Lowest level of a nonomino with repulsive and attractive walls

· A B ·
C D E ·
F G H I

In the union of these 9 unit squares, a particle has the energy ∫|∇ψ|² + ∮αψ², so that ∂ψ/∂n + αψ = 0 on the boundary. Here α = −0.5 along the left of CF and the top of C; and α = 5 on every other wall. Bound the lowest eigenvalue λ, in the continuum, and decide its sign. Also bound s = ∫ψ² over the walls with α = −0.5, for the normalized ground state.

Bounds are rounded outwards (lower ones down, upper ones up). Gaps and the bounds on s come from the printed numbers.

A constant ψ gives λ ≤ (5×11 − 0.5×3)/9 = 107/18. Along a straight run of squares, the energy per unit probability is at least the lowest level of an interval with the same length and end coefficients.

direction | runs | length | α at the ends | level ≥
along x | AB | 2 | 5, 5 | 1.7261
along x | CDE | 3 | −0.5, 5 | −0.1984
along x | FGHI | 4 | −0.5, 5 | −0.2333
along y | ADG, BEH | 3 | 5, 5 | 0.8560
along y | CF | 2 | −0.5, 5 | −0.0633
along y | I | 1 | 5, 5 | 5.2187

No square's two runs are cheaper than F's, so slicing gives λ ≥ −0.2966.

From above, try a piecewise bilinear ψ with these corner values:

 · −1  1  0  ·
20  4  2  0  ·
11  6  2  0  0
 2  1  0  0  0

Summed over A to I, ∫|∇ψ|² = (70 + 16 + 856 + 64 + 24 + 364 + 120 + 16 + 0)/6 = 255 and ∫ψ² = (112 + 28 + 4180 + 472 + 48 + 1078 + 240 + 16 + 0)/36 = 343/2. The integral of ψ² is 1384/3 where α = −0.5 and 23/3 where α = 5. So λ ≤ 376/1029 ≤ 0.3655.

Hersch's method gives each shared edge its own number p, and adds p∫ψ² over that edge to the energy on one side and −p∫ψ² on the other, which changes nothing in total. Each square then separates into intervals with these Robin coefficients at their ends (α at walls), and λ is at least the lowest square's level. The table gives each interval's two coefficients and its ground state, with rounded constants and coordinates measured within the square, and adds up the exact levels, each rounded down.

square | x ends: ground state | y ends: ground state | level ≥
A | (5, 1.21): sin(1.81x + 0.35) | (−1.85, 5): sinh(1.80(1−y) + 0.38) | 3.2830 − 3.2524 = 0.0306
B | (−1.21, 5): sinh(1.02(1−x) + 0.21) | (−0.36, 5): sin(1.03(1−y) + 0.20) | −1.0349 + 1.0641 = 0.0292
C | (−0.5, 1.35): sin(0.369(1−x) + 0.27) | (0.77, −0.5): sinh(0.325y + 0.45) | 0.1360 − 0.1056 = 0.0304
D | (−1.35, 1.01): cosh(1.38(1−x) + 0.94) | (0.69, 1.85): cos(1.39y − 0.46) | −1.8953 + 1.9273 = 0.0320
E | (−1.01, 5): sinh(0.680(1−x) + 0.14) | (0.16, 0.36): cos(0.700y − 0.22) | −0.4628 + 0.4897 = 0.0269
F | (−0.5, 0.72): sinh(0.361(1−x) + 0.55) | (5, −0.77): sin(0.396y + 0.079) | −0.1306 + 0.1567 = 0.0261
G | (−0.72, 1.26): sinh(0.559(1−x) + 0.48) | (5, −0.69): sin(0.590y + 0.12) | −0.3122 + 0.3480 = 0.0358
H | (−1.26, 2.29): sinh(1.19(1−x) + 0.57) | (5, −0.16): sin(1.20y + 0.24) | −1.4112 + 1.4460 = 0.0348
I | (−2.29, 5): sinh(2.27(1−x) + 0.49) | (5, 5): sin(2.28y + 0.43) | −5.1611 + 5.2187 = 0.0576

Hence λ ≥ 0.0261, set by F. Subdividing tightens this. Each row below uses the optimal p on its grid for the lower bound, and Rayleigh–Ritz with piecewise biquadratic functions for the upper one. The best trial state's kinetic energy is 1.34. Graded parts grow as 1:3:5:… from both ends.

parts per side | numbers p | functions | lower | upper | gap/kinetic energy | time
1 | 11 | 51 | 0.0302 | 0.1803 | 11% | 5 ms
2 equal | 58 | 173 | 0.0713 | 0.1491 | 5.8% | 10 ms
4 graded | 260 | 633 | 0.1095 | 0.1314 | 1.6% | 20 ms
8 graded | 1096 | 2417 | 0.1224 | 0.1283 | 0.44% | 70 ms
16 graded | 4496 | 9441 | 0.1262 | 0.1278 | 0.12% | 0.3 s

The attraction is too weak to pull λ below zero, which the printed certificate is the first to prove.

If α = −0.5 is changed to β, the old ground state shows that the new level is at most 0.1278 + (β + 0.5)s.

β | lower | upper | hence
−0.75 | −0.6433 | −0.6405 | s ≤ 3.09
−0.55 | −0.0119 | −0.0091 | s ≤ 2.80
−0.45 | 0.2542 | 0.2569 | s ≥ 2.52
−0.25 | 0.6937 | 0.6963 | s ≥ 2.26

The best biquadratic trial state has s = 2.66, with 58.7% along the left of CF and 41.3% along the top of C.